Casimir inequalities for a spin-½ Heisenberg strip with three sites, three triangles and three squares per cell

Each cell n ∈ ℤ has spins aₙ, bₙ and cₙ of length ½ (ħ = 1), and

H = Σₙ [2 (aₙ·bₙ + bₙ·cₙ + aₙ·aₙ₊₁ + cₙ·cₙ₊₁ + bₙ·bₙ₊₁ + cₙ·aₙ₊₁) + aₙ·cₙ].

Bound the ground-state energy per cell, e, in exact rationals by adding angular momenta.

Bounds and percentage ranges are rounded outwards (lower ends down, upper ends up), but a fraction's decimal after ≈ is rounded to the nearest. The gap and percentages come from the printed bounds.

Averaged over n, let x = ⟨aₙ·bₙ + bₙ·cₙ⟩/2, y = ⟨aₙ·cₙ⟩, z = ⟨aₙ·aₙ₊₁ + cₙ·cₙ₊₁⟩/2, u = ⟨bₙ·bₙ₊₁⟩ and v = ⟨cₙ·aₙ₊₁⟩, so that e = 4x + y + 4z + 2u + 2v. A block here is two groups of spins, with one coupling inside each and one between them. The pairs in a group of total length A add up to [A(A + 1) − Σs(s + 1)]/2, and groups of lengths A ≥ B have a scalar product in [−B(A + 1), AB]. A block's lowest level, averaged over its images under the lattice's symmetries, is a linear inequality on the means, and a linear program combines these.

Single bonds give x ≥ −3/4, y ≥ −3/4, z ≥ −3/4, u ≥ −3/4 and v ≥ −3/4, so e ≥ −3 − 3/4 − 3 − 3/2 − 3/2 = −39/4 = −9.75.

Blocks of three spins:
- (a₁ + b₁ + c₁)² ≥ 3/4 (spin ½ or more) puts its three pairs' sum at or above (3/4 − 3×3/4)/2, so 2x + y ≥ −3/4 (the last optimum had −9/4).
- c₁·(b₁ + a₂) ≥ −½×(1 + 1), so x + v ≥ −1 (was −3/2).
- a₂·(a₁ + a₃) ≥ −½×(1 + 1), so z ≥ −1/2 (was −3/4).
- b₂·(b₁ + b₃) ≥ −½×(1 + 1), so u ≥ −1/2 (was −3/4).
Then e = (2x + y) + 2(x + v) + 4z + 2u ≥ −3/4 − 2 − 2 − 1 = −23/4 = −5.75. An optimal point is x = −1/2, y = 1/4, z = −1/2, u = −1/2, v = −1/2.

Blocks of four spins:
- b₁·(a₁ + c₁ + b₂) ≥ −½×(3/2 + 1), so 2x + u ≥ −5/4 (was −3/2).
- b₂·(b₁ + a₂ + b₃) ≥ −½×(3/2 + 1), so x + 2u ≥ −5/4 (was −3/2).
- a₂·(a₁ + c₁ + a₃) ≥ −½×(3/2 + 1), so 2z + v ≥ −5/4 (was −3/2).
Then e = (2x + y) + (2/3)(2x + u) + (2/3)(x + 2u) + 2(2z + v) ≥ −3/4 − 5/6 − 5/6 − 5/2 = −59/12 ≈ −4.9167. An optimal point is x = −5/12, y = 1/12, z = −5/12, u = −5/12, v = −5/12.

Blocks of up to five spins:
- With a₂ + c₂ of length 0 or 1, 2 (a₂ + c₂)·(c₁ + b₂ + a₃) + 5 a₂·c₂ is at least 0 − 15/4 = −15/4 or −5 + 5/4 = −15/4, so 4x + 5y + 4z + 4v ≥ −15/4 (was −55/12).
- a₂·(a₁ + b₂ + a₃) ≥ −½×(3/2 + 1), so x + 2z ≥ −5/4.
- a₂·(a₁ + c₁ + b₂ + a₃) ≥ −½×(2 + 1), so x + 2z + v ≥ −3/2 (was −5/3).
- b₂·(b₁ + a₂ + c₂ + b₃) ≥ −½×(2 + 1), so x + u ≥ −3/4 (was −5/6).
Then e = (1/5)(4x + 5y + 4z + 4v) + (2/5)(x + 2z) + (6/5)(x + 2z + v) + (6/5)(x + u) + (2/5)(x + 2u) ≥ −3/4 − 1/2 − 9/5 − 9/10 − 1/2 = −89/20 = −4.45. An optimal point is x = −1/4, y = 1/20, z = −1/2, u = −1/2, v = −1/4. Such blocks of six gain nothing in x, y, z, u and v alone.

Bring in the uncoupled p = ⟨bₙ·aₙ₊₁ + cₙ·bₙ₊₁⟩/2, q = ⟨aₙ·bₙ₊₁ + bₙ·cₙ₊₁⟩/2, r = ⟨cₙ·aₙ₊₂⟩ and t = ⟨aₙ·aₙ₊₂ + cₙ·cₙ₊₂⟩/2, which must cancel in the end:
- With a₁ + c₁ + b₂ + a₃ of length 0, 1 or 2, 4 a₂·(a₁ + c₁ + b₂ + a₃) + a₁·c₁ + a₁·b₂ + a₁·a₃ + c₁·b₂ + c₁·a₃ + b₂·a₃ is at least 0 − 3/2 = −3/2, −4 − 1/2 = −9/2 or −6 + 3/2 = −9/2, so 4x + y + 8z + 4v + 2p + q + r + t ≥ −9/2.
- With a₁ + c₁ of length 0 or 1, −2 b₂·(a₁ + c₁) + a₁·c₁ is at least 0 − 3/4 = −3/4 or −1 + 1/4 = −3/4, so y − 2p − 2q ≥ −3/4.
- With a₁ + c₁ of length 0 or 1, −2 a₃·(a₁ + c₁) + a₁·c₁ is at least 0 − 3/4 = −3/4 or −1 + 1/4 = −3/4, so y − 2r − 2t ≥ −3/4.
- b₁·a₂ ≤ ½×½, so p ≤ 1/4.
Then e = (1/2)(4x + y + 8z + 4v + 2p + q + r + t) + 2(x + u) + (1/4)(y − 2p − 2q) + (1/4)(y − 2r − 2t) − (1/2)p ≥ −9/4 − 3/2 − 3/16 − 3/16 − 1/8 = −17/4 = −4.25. An optimal point is x = −13/32, y = 1/16, z = −25/64, u = −11/32, v = −7/32, p = 1/4, q = 5/32, r = 1/4, t = 5/32.

All two-group blocks of up to six among seven consecutive spins (ordered a₁, b₁, c₁, a₂, …), with 12 unknowns, stay at −17/4. The uncoupled p, q, r and t were picked with hindsight, by trying subsets of the means in this program's certificate.

From above, take products of blocks in which two groups at full length are coupled to their least total spin. The projection theorem gives the moments, and a bond between blocks has their product. Periods of 1, 2 and 3 cells were searched.
- Single spins, repeated every two cells: point a₁, c₁, b₂ up and b₁, a₂, c₂ down. Then x = −1/4, y = 1/4, z = −1/4, u = −1/4 and v = −1/4, so e ≤ −11/4 = −2.75.
- Pairs: nothing lower was found.
- Up to four spins, repeated every two cells: couple c₁ + b₂ + a₃ (spin 3/2) with a₂ to total spin 1, pointing up, so that, for example, ⟨c₁·a₂⟩ = −5/12, ⟨cᶻ₁⟩ = 5/12 and ⟨aᶻ₂⟩ = −1/4; point b₁, c₂ down. Then x = (−3×5/24 − 5/12)/4 = −25/96, y = (25/144 + 1/8)/2 = 43/288, z = (−5/48 − 5/12 − 2×5/24)/4 = −15/64, u = −5/24 and v = (−5/12 − 5/24)/2 = −5/16, so e ≤ −827/288 ≈ −2.8715.

Numerically, weighted clusters of 13 spins certify e ≥ −4.042 (2 s for the best cluster tried), and a matrix-product state of bond dimension 32 certifies e ≤ −3.919 (1 s). The gap between the rational bounds −17/4 and −827/288 is 1.378, about 35% of |e| ≈ 3.919. By the numerical bounds, the rational lower bound's own error is 15 to 25% of that gap.

The matrix-product state has x = −0.3594, y = 0.2213, z = −0.3311, u = −0.3282, v = −0.3612, p = 0.2301, q = 0.1928, r = 0.1999 and t = 0.1581 (uncertified). Its excess over −17/4, which includes its own error, is the sum of each inequality's slack times its multiplier:

inequality | slack | multiplier | product
4x + y + 8z + 4v + 2p + q + r + t ≥ −9/2 | 0.2011 | 1/2 | 0.1006
x + u ≥ −3/4 | 0.0624 | 2 | 0.1248
y − 2p − 2q ≥ −3/4 | 0.1255 | 1/4 | 0.0314
y − 2r − 2t ≥ −3/4 | 0.2553 | 1/4 | 0.0638
p ≤ 1/4 | 0.0199 | 1/2 | 0.0100

These products, from the rounded means, add up to 0.3306.

With coupling J on the x, z, u and v bonds, e = 2Jx + y + 2Jz + Ju + Jv. Keep to coupled pairs. Other blocks then matter too:
- a₁·(c₁ + a₂) ≥ −½×(1 + 1), so y + z ≥ −1.
- (a₁ + c₁ + a₂)² ≥ 3/4 (spin ½ or more) puts its three pairs' sum at or above (3/4 − 3×3/4)/2, so y + z + v ≥ −3/4.
- a₂·(a₁ + c₂ + a₃) ≥ −½×(3/2 + 1), so y + 2z ≥ −5/4.

J | optimal x, y, z, u, v | e ≥
0 to 4/9 | 0, −3/4, −1/4, −1/2, 1/4 | −3/4 − (3/4)J
4/9 to 4/5 | −1/4, −1/4, −1/2, −1/2, 1/8 | −1/4 − (15/8)J
4/5 to 4 | −1/4, 1/20, −1/2, −1/2, −1/4 | 1/20 − (9/4)J